A two-electron InP quantum dot in a magnetic field

Two electrons move in a continuous plane with ħω₀ = 3 meV of parabolic confinement and a perpendicular field of 0.6 T. InP is modelled by one band with m* = 0.08, dielectric constant 12.5 and |g*| = 1.3, taking 1 hartree = 27211.4 meV and μ_B = 0.057884 meV/T as exact. Is the ground state a singlet or a triplet?

Bounds on ε, on energies and on the fields at which levels change order are rounded outwards (lower ones down, upper ones up). Percentages come from the printed bounds.

In meV, ½ħω_c = 0.057884 × 0.6/0.08 = 0.4341300, ħω = √(3² + 0.4341300²) = 3.031249, and the effective hartree is 27211.4 × 0.08/12.5² = 13.93224. So the relative motion is p² + r²/4 + λ/r with λ = √(13.93224/3.031249) = 2.143876. If λ/r raises its lowest level of angular momentum m by ε, the energy is 3.031249(2 + m + ε) − 0.4341300m, less 1.3 × 0.057884 × 0.6 = 0.0451495 for the triplets of odd m. Only m ≥ 0 can win.

In the free state, Bazley gives ε ≥ min(λ/⟨r⟩, 2), and first order ε ≤ λ⟨r⟩/(2m + 1). The tangent 1/r ≥ 3/2a − r²/2a³ leaves an oscillator.
m | ⟨r⟩ | Bazley | a | tangent | first order
0 | √(π/2) | 1.710 | 1.9 | 1.6925 + 1(√0.3749 − 1), so 1.304 | 2.687
1 | (3/2)√(π/2) | 1.140 | 2.3 | 1.3982 + 2(√0.6476 − 1), so 1.007 | 1.344
2 | (15/8)√(π/2) | 0.912 | 2.6 | 1.2369 + 3(√0.7560 − 1), so 0.845 | 1.008

Now let f be that state times n powers of r. Rayleigh–Ritz gives upper bounds, and the inner projection λ/r ≥ λ|g⟩⟨g|r|g⟩⁻¹⟨g|, on the functions g = (free Hamiltonian − energy)f, gives lower ones.
m | at λ = 0 | simple bounds | n = 8
0 | 6.062 | [11.245, 14.208] | [11.55590, 11.55591]
1 | 8.614 | [12.070, 12.689] | [12.30248, 12.30249]
2 | 11.257 | [14.021, 14.313] | [14.16859, 14.16860]
The tangent at a = 3 puts m = 3 above 16.053 even with the Zeeman term, and rises by about 2.3 for each further m. So the ground state is the m = 0 singlet, with the m = 1 triplet 0.74657 to 0.74659 meV higher. Of the listed m, the simple bounds would leave m = 0 and 1 open.

The first five m have these energies at other fields, where a higher m may lie lower.
B (T) | ħω | λ | m = 0 | m = 1 | m = 2 | m = 3 | m = 4
0 | √(9 + 0²) = 3.000 | 2.155 | [11.457, 11.458] | [12.667, 12.668] | [14.896, 14.897] | [17.459, 17.460] | [20.171, 20.172]
0.15 | √(9 + 0.1085²) = 3.002 | 2.154 | [11.463, 11.464] | [12.554, 12.555] | [14.687, 14.688] | [17.132, 17.133] | [19.749, 19.750]
0.3 | √(9 + 0.2171²) = 3.008 | 2.152 | [11.482, 11.483] | [12.456, 12.457] | [14.497, 14.498] | [16.827, 16.828] | [19.353, 19.354]
0.9 | √(9 + 0.6512²) = 3.070 | 2.130 | [11.676, 11.677] | [12.204, 12.205] | [13.908, 13.909] | [15.816, 15.817] | [18.011, 18.012]
1.2 | √(9 + 0.8683²) = 3.123 | 2.112 | [11.843, 11.844] | [12.159, 12.160] | [13.713, 13.714] | [15.430, 15.431] | [17.482, 17.483]
1.8 | √(9 + 1.3024²) = 3.2705 | 2.064 | [12.302, 12.303] | [12.217, 12.218] | [13.506, 13.507] | [14.880, 14.881] | [16.682, 16.683]

These selected pairs of levels provably change order:
m | n | between (T) | width/upper end | time
0 and 1 | 2 | 1.58 and 1.72 | 8.1% | 0.32 s
0 and 1 | 3 | 1.66855 and 1.66900 | 0.027% | 0.25 s
0 and 1 | 4 | 1.66867 and 1.66869 | 0.0012% | 0.22 s
1 and 3 | 8 | 6.51855 and 6.51856 | 0.00015% | 0.26 s
1 and 2 | 8 | 9.51571 and 9.51572 | 0.00011% | 0.32 s